# A lower bound from sets of anticommuting Pauli strings: one S–H σ bond and one lone pair of the sulfonium ion with the three bonds at S in one plane

The sulfonium ion (H₃S⁺, SMILES [SH3+]), with the three bonds at S in one plane. Bond lengths in Å: S–H3 1.35. We keep 4 electrons in 3 localized RHF/cc-pVDZ orbitals, and freeze the other 14. Filled in the mean field: 1 = σ(S–H3), 2 = p(S). Empty: 3 = σ*(S–H3). Only the repulsion integrals that round to at least 20 millihartree in size are kept, and the mean field of the others is included in h.

H = Σ h_pq E_pq + ½ Σ (pq|rs) (E_pq E_rs − δ_qr E_ps), where E_pq = a†_p↑ a_q↑ + a†_p↓ a_q↓. It is defined by these rounded integrals, in units of 5 millihartree, with h_pq = h_qp and (pq|rs) = (qp|rs) = (rs|pq). Any others are zero.
h11 = −502, h22 = −394, h33 = −332, h13 = −24
(11|11) = 129, (11|22) = 84, (11|33) = 111, (22|22) = 96, (22|33) = 75, (33|33) = 112
(12|12) = 8, (13|13) = 25, (23|23) = 4
(22|13) = 15, (33|13) = −14
(12|23) = 5

Proved bounds are rounded outwards, and the gaps between them come from the printed numbers. Means, estimates and other approximate numbers below are rounded one at a time, so a list of them can miss its exact total in the last digit, and one that shows as zero may just be small. The bounds and gains that are used to compare choices come from unrounded coefficients, so a proof with rounded ones can differ from them. Choices that are combined are tuned again together, so their gains do not simply add.

The aim is to bound the lowest energy E with two up and two down electrons from below, mainly by using which terms of H anticommute.

## Pauli strings

Give each spin orbital a qubit, and write a string as its 3 up qubits, a dot and its 3 down qubits. The Jordan–Wigner mapping turns an occupation into (1 − Z)/2, and a hop a†_p a_q + a†_q a_p into (XZ…ZX + YZ…ZY)/2, running from p to q. With fixed numbers of up and down electrons, exchanging X and Y in a half that has an even number of each, as all of ours do, leaves a string's mean unchanged, and so does exchanging the two halves, in a ground state that is even or odd under reversing all spins. So we may add up the coefficients of such equivalent strings, and later use whichever of them is convenient. Then E is the mean, in that ground state, of
−892.25 + 259 ZII·III + 193 IZI·III + 104.5 IIZ·III + 38 ZZI·III + 43 ZIZ·III + 32.25 ZII·ZII + 42 ZII·IZI + 55.5 ZII·IIZ + 35.5 IZZ·III + 24 IZI·IZI + 37.5 IZI·IIZ + 28 IIZ·IIZ − 10 XIX·III − 37 XZX·III − 15 XZX·IZI + 14 XZX·IIZ + 8 XXI·XXI + 10 XXI·IXX + 25 XZX·XZX + 4 IXX·IXX

Each string P has P² = 1, so 1 ± P = (1 ± P)²/2 is a square. Bounding every string by itself gives E ≥ −892.25 − 1015.25 = −1907.5.

## A trial state

H is small enough to diagonalize numerically, so we use the ground state and its energy to choose a short trial state, allowing up to nine configurations and 36 determinants in all. For an upper bound, mix these configurations, where |220⟩ means a†_1↑ a†_1↓ a†_2↑ a†_2↓ acting on the vacuum, and so on:
φ1 = |220⟩
φ2 = |022⟩
The determinant |220⟩ has the energy −2·502 − 2·394 + 129 + 96 + 4·84 − 2·8 = −1247. By the Slater–Condon rules, the lower triangle of ⟨φi|H + 1247|φj⟩ is
φ1: 0
φ2: 25, 295
Take ψ = 10 φ1 − φ2. Then ⟨ψ|H + 1247|ψ⟩ = −205 and ⟨ψ|ψ⟩ = 101, so E ≤ −1247 − 205/101 ≤ −1249.02.

## Using the numbers of electrons

A term c P wastes |c| + c ⟨P⟩, which we work out, like the later slacks and sums of squares, from unrounded means. In ψ, the strings with only Z waste about 540.4, and the others waste 118.0. But the numbers of electrons are fixed, so
M↑ = 1 + ZII·III + IZI·III + IIZ·III
is zero. So we can add ½ (M B + B M) for any B, which is the product M B without the pairs of strings that anticommute. Each string in B adds its coefficient to all its products with a single Z, so it can reduce several of them at once. We can also subtract a product (1 ± P)(1 ± P′) of commuting strings, which is a square, and wastes little if one factor nearly vanishes in ψ. We let B have a constant, each single Z and each hop with a nonzero (pq|rr), and allow every product in which P and P′ are single Z, or are ZZ that share a Z. We expect good multiples to cancel the strings whose signs are wrong for ψ, and to leave large ones with the right sign, as the next step will need those. To find the multiples, we don't use ψ, but look ahead, and tune them for a high bound together with sets of anticommuting strings of any size, with a small penalty on the products. We keep those multiples throughout, though others may suit single strings or pairs better. With multiples that were tuned numerically, together with anticommuting sets, adding
M↑ (−88.75 − 24.5 ZII·III − 13.5 IZI·III − 2 IIZ·III − 32.25 III·ZII − 14.25 III·IZI − 23.25 III·IIZ + 10 XZX·III)
and subtracting
9.75(1 + IZI·III)(1 + III·IZI) + 4.75(1 − IIZ·III)(1 − III·IIZ)
leaves the constant −1035.5 and these strings.

| string | coefficient | mean in ψ |
| --- | --- | --- |
| ZII·III | 113.5 | −0.98 |
| IZI·III | 57 | −1.00 |
| ZIZ·III | 16.5 | −1.00 |
| ZII·IZI | −4.5 | 0.98 |
| IZZ·III | 20 | −0.98 |
| XZX·III | −27 | 0.00 |
| XZX·IZI | −15 | 0.00 |
| XZX·IIZ | 14 | 0.00 |
| XXI·XXI | 8 | 0.00 |
| XXI·IXX | 10 | 0.00 |
| XZX·XZX | 25 | −0.20 |
| IXX·IXX | 4 | 0.00 |

The products waste about 0.2. Now the strings with only Z waste about 2.7 and the others 98.0, and bounding each by itself gives E ≥ −1035.5 − 314.5 = −1350.

## Pairs of anticommuting strings

Two strings anticommute when the number of places at which they have different letters, neither of them I, is odd. If all the strings in A = Σ c P anticommute with each other, their cross terms cancel and A² = Σ c². So for any r ≥ √(Σ c²), r + A ≥ (r + A)²/2r ≥ 0, and the whole set costs r in place of Σ |c|. We take r to be that root, rounded up. A small term x that joins a large term z then adds only about x²/2z. So we expect a string whose mean is small to do best with a partner that is large and already has the right sign. A large string can be divided among several sets, and it is best divided in proportion to the sizes of its partners.

Searching numerically through the 43 inequivalent pairs for the best bound, and then dropping any that add little, gives these.

| set | r | slack in ψ |
| --- | --- | --- |
| 45.7 ZII·III − 27 XZX·III | 53.09 | 8.29 |
| 25.4 ZII·III − 15 XZX·IZI | 29.5 | 4.60 |
| 20 IZZ·III + 14 XZX·IIZ | 24.42 | 4.82 |
| 25.3 IZI·III + 8 XXI·XXI | 26.54 | 1.24 |
| 31.7 IZI·III + 10 XXI·IYY | 33.24 | 1.54 |
| 42.4 ZII·III + 25 XZX·YZY | 49.23 | 2.72 |
| 16.5 ZIZ·III + 4 IYY·IXX | 16.98 | 0.48 |

That leaves, outside any set,
−4.5 ZII·IZI
whose sizes add up to 4.5, with a slack of about 0.09 in ψ.
Hence E ≥ −1035.5 − 53.09 − 29.5 − 24.42 − 26.54 − 33.24 − 49.23 − 16.98 − 4.5 = −1273.

## Larger sets

The same square shows that the means of anticommuting strings obey the uncertainty relation Σ ⟨P⟩² ≤ 1. The bound above, with its best shares, would be reached if each string had the mean −c/r of its set, or ±1 outside any set. A larger set can help only if those means break the relation. Repeat the numerical search, with sets of any size. Its result includes five larger sets. The table has the three with the largest r, and for comparison four random sets, cut to their three largest strings. The last column is what each would add alone to the pairs' bound (computed, not proved).

| source | strings | means that reach the bound | their sum of squares | the same sum in ψ | gain |
| --- | --- | --- | --- | --- | --- |
| the search | ZII·III, XZX·IIZ, XXI·XXI, YYI·IYY, XZX·YZY | −0.86, −0.57, −0.30, −0.30, −0.51 | 1.51 | 1.00 | 4.8 |
| the search | ZII·III, XZX·III, XXI·XXI, XXI·IYY | −0.86, 0.51, −0.30, −0.30 | 1.18 | 0.96 | 1.8 |
| the search | IZZ·III, XZX·IZI, YYI·XXI, YYI·IYY | −0.82, 0.51, −0.30, −0.30 | 1.11 | 0.96 | 0.1 |
| random | ZII·IZI, XZX·III, IXX·XXI | 1.00, 0.51, −0.30 | 1.35 | 0.96 | 0.8 |
| random | ZII·IZI, XZX·IZI, IYY·XXI | 1.00, 0.51, −0.30 | 1.35 | 0.96 | 0.8 |
| random | XZX·III, IIZ·XZX, XXI·XXI | 0.51, −0.57, −0.30 | 0.68 | 0.00 | 0.0 |
| random | XZX·IIZ, XZX·XZX, IXX·YYI | −0.57, −0.51, −0.30 | 0.68 | 0.04 | 0.0 |

In full, that search gives these sets.

| set | r | slack in ψ |
| --- | --- | --- |
| 55.1 ZII·III − 27 XZX·III + 2.9 XXI·XXI + 3.2 XXI·IYY | 61.52 | 7.51 |
| 20 IZZ·III − 12.2 XZX·IZI + 1.1 YYI·XXI + 1.2 YYI·IYY | 23.49 | 3.89 |
| 58.4 ZII·III + 14 XZX·IIZ + 3.2 XXI·XXI + 3.5 YYI·IYY + 25 XZX·YZY | 65.23 | 3.04 |
| 16.5 ZIZ·III + 0.8 XXI·XXI + 0.9 XXI·IYY + 0.9 IYY·YYI + 3 IYY·IXX | 16.84 | 0.34 |
| −4.5 ZII·IZI − 2.8 XZX·IZI + 0.3 IYY·XXI + IYY·IYY | 5.41 | 1.00 |

That leaves, outside any set,
57 IZI·III
whose sizes add up to 57, with a slack of about 0.00 in ψ.
Hence E ≥ −1035.5 − 61.52 − 23.49 − 65.23 − 16.84 − 5.41 − 57 = −1264.99.

## Result

So −1264.99 ≤ E ≤ −1249.02 is proved for this Hamiltonian. The window is 15.97 wide (about 80 millihartree). Diagonalizing in floating point gives E ≈ −1249.21, which isn't part of the proof.

# The same method for one S–H σ bond and one lone pair of the sulfonium ion with the three bonds at S each 8° out of plane

The sulfonium ion (H₃S⁺, SMILES [SH3+]), with the three bonds at S each 8° out of plane. Bond lengths in Å: S–H3 1.36. We keep 4 electrons in 3 localized RHF/cc-pVDZ orbitals, and freeze the other 14. Filled in the mean field: 1 = σ(S–H3), 2 = sp(S). Empty: 3 = σ*(S–H3). Only the repulsion integrals that round to at least 20 millihartree in size are kept, and the mean field of the others is included in h.

H = Σ h_pq E_pq + ½ Σ (pq|rs) (E_pq E_rs − δ_qr E_ps), where E_pq = a†_p↑ a_q↑ + a†_p↓ a_q↓. It is defined by these rounded integrals, in units of 5 millihartree, with h_pq = h_qp and (pq|rs) = (qp|rs) = (rs|pq). Any others are zero.
h11 = −498, h22 = −406, h33 = −331, h12 = −20, h13 = −25, h23 = −8
(11|11) = 130, (11|22) = 82, (11|33) = 111, (22|22) = 103, (22|33) = 75, (33|33) = 111
(12|12) = 7, (13|13) = 25, (23|23) = 4
(11|23) = 4, (22|12) = 5, (22|13) = 15, (33|13) = −14
(12|23) = 4

The aim is to bound the lowest energy E with two up and two down electrons from below, mainly by using which terms of H anticommute.

## Pauli strings

Give each spin orbital a qubit, and write a string as its 3 up qubits, a dot and its 3 down qubits. With fixed numbers of up and down electrons, exchanging X and Y in a half that has an even number of each, as all of ours do, leaves a string's mean unchanged, and so does exchanging the two halves, in a ground state that is even or odd under reversing all spins. So we may add up the coefficients of such equivalent strings, and later use whichever of them is convenient. Then E is the mean, in that ground state, of
−899 + 256 ZII·III + 203 IZI·III + 104 IIZ·III + 37.5 ZZI·III + 43 ZIZ·III + 32.5 ZII·ZII + 41 ZII·IZI + 55.5 ZII·IIZ + 35.5 IZZ·III + 25.75 IZI·IZI + 37.5 IZI·IIZ + 27.75 IIZ·IIZ − 35 XXI·III − 5 XXI·IZI − 11 XIX·III − 38 XZX·III − 15 XZX·IZI + 14 XZX·IIZ − 8 IXX·III − 4 ZXX·III − 4 IXX·ZII + 7 XXI·XXI + 8 XXI·IXX + 25 XZX·XZX + 4 IXX·IXX

Bounding every string by itself gives E ≥ −899 − 1077 = −1976.

## A trial state

H is small enough to diagonalize numerically, so we use the ground state and its energy to choose a short trial state, allowing up to nine configurations and 36 determinants in all. For an upper bound, mix these configurations, where |220⟩ means a†_1↑ a†_1↓ a†_2↑ a†_2↓ acting on the vacuum, and so on:
φ1 = |220⟩
φ2 = |022⟩
The determinant |220⟩ has the energy −2·498 − 2·406 + 130 + 103 + 4·82 − 2·7 = −1261. By the Slater–Condon rules, the lower triangle of ⟨φi|H + 1261|φj⟩ is
φ1: 0
φ2: 25, 293
Take ψ = 10 φ1 − φ2. Then ⟨ψ|H + 1261|ψ⟩ = −207 and ⟨ψ|ψ⟩ = 101, so E ≤ −1261 − 207/101 ≤ −1263.04.

## Using the numbers of electrons

A term c P wastes |c| + c ⟨P⟩, which we work out, like the later slacks and sums of squares, from unrounded means. In ψ, the strings with only Z waste about 539.9, and the others waste 173.0. But the numbers of electrons are fixed, so
M↑ = 1 + ZII·III + IZI·III + IIZ·III
is zero. So we can add ½ (M B + B M) for any B, which is the product M B without the pairs of strings that anticommute. With multiples that were tuned numerically, together with anticommuting sets, adding
M↑ (−89.75 − 20.75 ZII·III − 16.75 IZI·III − 0.75 IIZ·III − 32.5 III·ZII − 14.5 III·IZI − 23 III·IIZ + 11 XZX·III + 4 IXX·III)
and subtracting
11.25(1 + IZI·III)(1 + III·IZI) + 4.75(1 − IIZ·III)(1 − III·IIZ)
leaves the constant −1043 and these strings.

| string | coefficient | mean in ψ |
| --- | --- | --- |
| ZII·III | 113 | −0.98 |
| IZI·III | 59.5 | −1.00 |
| ZIZ·III | 21.5 | −1.00 |
| ZII·IZI | −6 | 0.98 |
| IZZ·III | 18 | −0.98 |
| XXI·III | −35 | 0.00 |
| XXI·IZI | −5 | 0.00 |
| XZX·III | −27 | 0.00 |
| XZX·IZI | −15 | 0.00 |
| XZX·IIZ | 14 | 0.00 |
| IXX·III | −4 | 0.00 |
| IXX·ZII | −4 | 0.00 |
| XXI·XXI | 7 | 0.00 |
| XXI·IXX | 8 | 0.00 |
| XZX·XZX | 25 | −0.20 |
| IXX·IXX | 4 | 0.00 |

The products waste about 0.2. Now the strings with only Z waste about 2.7 and the others 143.0, and bounding each by itself gives E ≥ −1043 − 366 = −1409.

## Pairs of anticommuting strings

Searching numerically through the 89 inequivalent pairs for the best bound, and then dropping any that add little, gives these.

| set | r | slack in ψ |
| --- | --- | --- |
| 10.4 ZII·III − 7 XXI·III | 12.54 | 2.35 |
| 41.6 IZI·III − 28 XXI·III | 50.15 | 8.55 |
| 5.4 ZIZ·III − 5 XXI·IZI | 7.36 | 1.96 |
| 40.3 ZII·III − 27 XZX·III | 48.51 | 9.01 |
| 22.3 ZII·III − 15 XZX·IZI | 26.88 | 5.02 |
| 20.8 ZII·III + 14 XZX·IIZ | 25.08 | 4.69 |
| 4.3 ZIZ·III − 4 IYY·III | 5.88 | 1.58 |
| 4.3 ZIZ·III − 4 IYY·ZII | 5.88 | 1.58 |
| 7.5 ZIZ·III + 7 XXI·XXI | 10.26 | 2.76 |
| 19.2 ZII·III + 12.9 XZX·XZX | 23.14 | 1.77 |
| 18 IZZ·III + 12.1 XZX·XZX | 21.69 | 1.65 |
| 11.9 IZI·III + 8 IYY·XXI | 14.34 | 2.44 |
| 6 IZI·III + 4 IYY·IYY | 7.22 | 1.22 |

That leaves, outside any set,
−6 ZII·IZI
whose sizes add up to 6, with a slack of about 0.12 in ψ.
Hence E ≥ −1043 − 12.54 − 50.15 − 7.36 − 48.51 − 26.88 − 25.08 − 5.88 − 5.88 − 10.26 − 23.14 − 21.69 − 14.34 − 7.22 − 6 = −1307.93.

## Larger sets

Repeat the numerical search, with sets of any size. Its result includes six larger sets. The table has the three with the largest r, and for comparison four random sets, cut to their three largest strings. The last column is what each would add alone to the pairs' bound (computed, not proved).

| source | strings | means that reach the bound | their sum of squares | the same sum in ψ | gain |
| --- | --- | --- | --- | --- | --- |
| the search | ZII·III, XXI·III, XZX·IIZ, XZX·XZX | −0.83, 0.56, −0.56, −0.56 | 1.62 | 1.00 | 10.8 |
| the search | ZII·III, XXI·III, XZX·III | −0.83, 0.56, 0.56 | 1.31 | 0.96 | 6.7 |
| the search | IZI·III, XXI·III, IYY·ZII, IYY·XXI | −0.83, 0.56, 0.68, −0.56 | 1.77 | 1.00 | 6.3 |
| random | ZIZ·III, XXI·III, IYY·XXI | −0.73, 0.56, −0.56 | 1.16 | 1.00 | 0.3 |
| random | XXI·III, IZI·XZX, IYY·YYI | 0.56, 0.56, −0.56 | 0.93 | 0.00 | 0.0 |
| random | XZX·III, XXI·IXX, IXX·YYI | 0.56, −0.56, −0.56 | 0.93 | 0.00 | 0.0 |
| random | XZX·IIZ, XZX·XZX, IXX·YYI | −0.56, −0.56, −0.56 | 0.93 | 0.04 | 0.0 |

In full, that search gives these sets.

| set | r | slack in ψ |
| --- | --- | --- |
| 54.8 ZII·III − 9.9 XXI·III − 27 XZX·III | 61.89 | 8.18 |
| 21.5 ZIZ·III − 3.5 XXI·III − 4 IYY·III | 22.15 | 0.65 |
| 18 IZZ·III − 3.6 XXI·IZI − 10.9 XZX·IZI + 7 YYI·XXI + 2 YYI·IYY | 22.56 | 4.92 |
| 58.2 ZII·III − 10.5 XXI·III + 14 XZX·IIZ + 25 XZX·XZX | 65.72 | 3.72 |
| 59.5 IZI·III − 9.7 XXI·III − 4 IYY·ZII + 5.3 IYY·XXI | 60.66 | 1.16 |
| −6 ZII·IZI − 1.4 XXI·III − 4.1 XZX·IZI − 1.4 IZI·XXI + 0.7 IYY·YYI + 4 IYY·IXX | 8.56 | 2.68 |

Hence E ≥ −1043 − 61.89 − 22.15 − 22.56 − 65.72 − 60.66 − 8.56 = −1284.54.

## Result

So −1284.54 ≤ E ≤ −1263.04 is proved for this Hamiltonian. The window is 21.50 wide (about 108 millihartree). Diagonalizing in floating point gives E ≈ −1263.25, which isn't part of the proof.

# The same method for one S–H σ bond and one lone pair of the sulfonium ion with the three bonds at S each 32° out of plane

The sulfonium ion (H₃S⁺, SMILES [SH3+]), with the three bonds at S each 32° out of plane. Bond lengths in Å: S–H3 1.35. We keep 4 electrons in 3 localized RHF/cc-pVDZ orbitals, and freeze the other 14. Filled in the mean field: 1 = σ(S–H3), 2 = sp(S). Empty: 3 = σ*(S–H3). Only the repulsion integrals that round to at least 20 millihartree in size are kept, and the mean field of the others is included in h.

H = Σ h_pq E_pq + ½ Σ (pq|rs) (E_pq E_rs − δ_qr E_ps), where E_pq = a†_p↑ a_q↑ + a†_p↓ a_q↓. It is defined by these rounded integrals, in units of 5 millihartree, with h_pq = h_qp and (pq|rs) = (qp|rs) = (rs|pq). Any others are zero.
h11 = −480, h22 = −451, h33 = −326, h12 = −33, h13 = −22, h23 = −21
(11|11) = 129, (11|22) = 77, (11|33) = 109, (22|22) = 119, (22|33) = 75, (33|33) = 107
(12|12) = 5, (13|13) = 26, (23|23) = 7
(11|12) = 6, (11|13) = −7, (11|23) = 11, (22|13) = 17, (33|13) = −14, (33|23) = 7
(12|23) = 5

The aim is to bound the lowest energy E with two up and two down electrons from below, mainly by using which terms of H anticommute.

## Pauli strings

Give each spin orbital a qubit, and write a string as its 3 up qubits, a dot and its 3 down qubits. With fixed numbers of up and down electrons, exchanging X and Y in a half that has an even number of each, as all of ours do, leaves a string's mean unchanged, and so does exchanging the two halves, in a ground state that is even or odd under reversing all spins. So we may add up the coefficients of such equivalent strings, and later use whichever of them is convenient. Then E is the mean, in that ground state, of
−926.25 + 245 ZII·III + 245.5 IZI·III + 105 IIZ·III + 36 ZZI·III + 41.5 ZIZ·III + 32.25 ZII·ZII + 38.5 ZII·IZI + 54.5 ZII·IIZ + 34 IZZ·III + 29.75 IZI·IZI + 37.5 IZI·IIZ + 26.75 IIZ·IIZ − 60 XXI·III − 6 XXI·ZII − 12 XIX·III − 36 XZX·III + 7 XZX·ZII − 17 XZX·IZI + 14 XZX·IIZ − 13 IXX·III − 11 ZXX·III − 11 IXX·ZII − 7 IXX·IIZ + 5 XXI·XXI + 10 XXI·IXX + 26 XZX·XZX + 7 IXX·IXX

Bounding every string by itself gives E ≥ −926.25 − 1168.25 = −2094.5.

## A trial state

H is small enough to diagonalize numerically, so we use the ground state and its energy to choose a short trial state, allowing up to nine configurations and 36 determinants in all. For an upper bound, mix these configurations, where |220⟩ means a†_1↑ a†_1↓ a†_2↑ a†_2↓ acting on the vacuum, and so on:
φ1 = |220⟩
φ2 = |022⟩
The determinant |220⟩ has the energy −2·480 − 2·451 + 129 + 119 + 4·77 − 2·5 = −1316. By the Slater–Condon rules, the lower triangle of ⟨φi|H + 1316|φj⟩ is
φ1: 0
φ2: 26, 274
Take ψ = 10 φ1 − φ2. Then ⟨ψ|H + 1316|ψ⟩ = −246 and ⟨ψ|ψ⟩ = 101, so E ≤ −1316 − 246/101 ≤ −1318.43.

## Using the numbers of electrons

A term c P wastes |c| + c ⟨P⟩, which we work out, like the later slacks and sums of squares, from unrounded means. In ψ, the strings with only Z waste about 539.2, and the others waste 236.9. But the numbers of electrons are fixed, so
M↑ = 1 + ZII·III + IZI·III + IIZ·III
is zero. So we can add ½ (M B + B M) for any B, which is the product M B without the pairs of strings that anticommute. With multiples that were tuned numerically, together with anticommuting sets, adding
M↑ (−77.75 − 21.5 ZII·III − 14.5 IZI·III − 0.5 IIZ·III − 27.75 III·ZII − 10.75 III·IZI − 26.75 III·IIZ + 12 XZX·III + 11.25 IXX·III + 17 III·XZX)
and subtracting
4.5(1 + ZII·III)(1 + III·ZII) + 19(1 + IZI·III)(1 + III·IZI)
leaves the constant −1064 and these strings.

| string | coefficient | mean in ψ |
| --- | --- | --- |
| ZII·III | 109 | −0.98 |
| IZI·III | 104.5 | −1.00 |
| ZIZ·III | 19.5 | −1.00 |
| IZZ·III | 19 | −0.98 |
| XXI·III | −60 | 0.00 |
| XXI·ZII | −6 | 0.00 |
| XZX·III | −7 | 0.00 |
| XZX·ZII | 24 | 0.00 |
| XZX·IIZ | 31 | 0.00 |
| IXX·III | −1.75 | 0.00 |
| ZXX·III | 0.25 | 0.00 |
| IXX·ZII | −11 | 0.00 |
| IXX·IIZ | −7 | 0.00 |
| XXI·XXI | 5 | 0.00 |
| XXI·IXX | 10 | 0.00 |
| XZX·XZX | 26 | −0.20 |
| IXX·IXX | 7 | 0.00 |

The products waste about 0.2. Now the strings with only Z waste about 2.5 and the others 190.9, and bounding each by itself gives E ≥ −1064 − 448 = −1512.

## Pairs of anticommuting strings

Searching numerically through the 104 inequivalent pairs for the best bound, and then dropping any that add little, gives these.

| set | r | slack in ψ |
| --- | --- | --- |
| 42.6 IZI·III − 31.4 XXI·III | 52.93 | 10.33 |
| 19.5 ZIZ·III − 14.5 XXI·III | 24.31 | 4.81 |
| 19 IZZ·III − 14.1 XXI·III | 23.67 | 5.05 |
| 8.1 IZI·III − 6 XXI·ZII | 10.09 | 1.99 |
| 8.7 ZII·III − 7 XZX·III | 11.17 | 2.64 |
| 29.7 ZII·III + 24 XZX·ZII | 38.19 | 9.08 |
| 38.4 ZII·III + 31 XZX·IIZ | 49.36 | 11.72 |
| 14.8 IZI·III − 11 IYY·ZII | 18.45 | 3.65 |
| 9.4 IZI·III − 7 IYY·IIZ | 11.73 | 2.33 |
| 6.7 IZI·III + 5 XXI·XXI | 8.37 | 1.67 |
| 32.2 ZII·III + 26 XZX·XZX | 41.39 | 4.68 |
| 13.5 IZI·III + 10 IYY·XXI | 16.81 | 3.31 |
| 9.4 IZI·III + 7 IYY·IXX | 11.73 | 2.33 |

That leaves, outside any set,
−1.75 IXX·III + 0.25 ZXX·III
whose sizes add up to 2, with a slack of about 2.00 in ψ.
Hence E ≥ −1064 − 52.93 − 24.31 − 23.67 − 10.09 − 11.17 − 38.19 − 49.36 − 18.45 − 11.73 − 8.37 − 41.39 − 16.81 − 11.73 − 2 = −1384.2.

## Larger sets

Repeat the numerical search, with sets of any size. Its result includes seven larger sets. The table has the three with the largest r, and for comparison four random sets, cut to their three largest strings. The last column is what each would add alone to the pairs' bound (computed, not proved).

| source | strings | means that reach the bound | their sum of squares | the same sum in ψ | gain |
| --- | --- | --- | --- | --- | --- |
| the search | ZII·III, XXI·III, XZX·ZII, XZX·XZX | −0.78, 0.60, −0.63, −0.63 | 1.75 | 1.00 | 18.5 |
| the search | IZI·III, XXI·III, IYY·ZII, IYY·XXI | −0.80, 0.60, 0.60, −0.60 | 1.71 | 1.00 | 10.2 |
| the search | ZII·III, XXI·III, XZX·IIZ, XZX·XZX | −0.78, 0.60, −0.63, −0.63 | 1.75 | 1.00 | 20.6 |
| random | IZI·III, IXX·ZII, YYI·IXX | −0.80, 0.60, −0.60 | 1.35 | 1.00 | 3.6 |
| random | IZI·III, XXI·XXI, XXI·IYY | −0.80, −0.60, −0.60 | 1.35 | 1.00 | 2.2 |
| random | XXI·ZII, IIZ·XZX, YZY·XZX | 0.60, −0.63, −0.63 | 1.14 | 0.04 | 0.3 |
| random | XZX·III, IXX·ZII, ZII·XZX | 0.63, 0.60, −0.63 | 1.14 | 0.00 | 0.3 |

In full, that search gives these sets.

| set | r | slack in ψ |
| --- | --- | --- |
| 13.2 ZII·III − 3.6 XXI·III − 7 XZX·III | 15.37 | 2.43 |
| 50.1 ZII·III − 13.6 XXI·III + 24 XZX·ZII + 11.3 XZX·XZX | 58.3 | 6.95 |
| 45.7 ZII·III − 12.3 XXI·III + 21.9 XZX·IIZ + 10.4 XZX·XZX | 53.18 | 6.33 |
| 19 IZZ·III − 5.1 XXI·III + 9.1 XZX·IIZ + 4.3 XZX·XZX | 22.1 | 2.62 |
| 19.5 ZIZ·III − 6 XXI·ZII − 3 IYY·ZII + 5 YYI·XXI + 2.7 IXX·XXI | 21.4 | 1.90 |
| 54.6 IZI·III − 13.3 XXI·III − 8 IYY·ZII + 7.3 IYY·XXI | 57.24 | 2.64 |
| 49.9 IZI·III − 12.1 XXI·III − 7 IYY·IIZ + 7 IYY·IXX | 52.3 | 2.40 |

That leaves, outside any set,
−1.75 IXX·III + 0.25 ZXX·III
whose sizes add up to 2, with a slack of about 2.00 in ψ.
Hence E ≥ −1064 − 15.37 − 58.3 − 53.18 − 22.1 − 21.4 − 57.24 − 52.3 − 2 = −1345.89.

## Result

So −1345.89 ≤ E ≤ −1318.43 is proved for this Hamiltonian. The window is 27.46 wide (about 137 millihartree). Diagonalizing in floating point gives E ≈ −1318.69, which isn't part of the proof.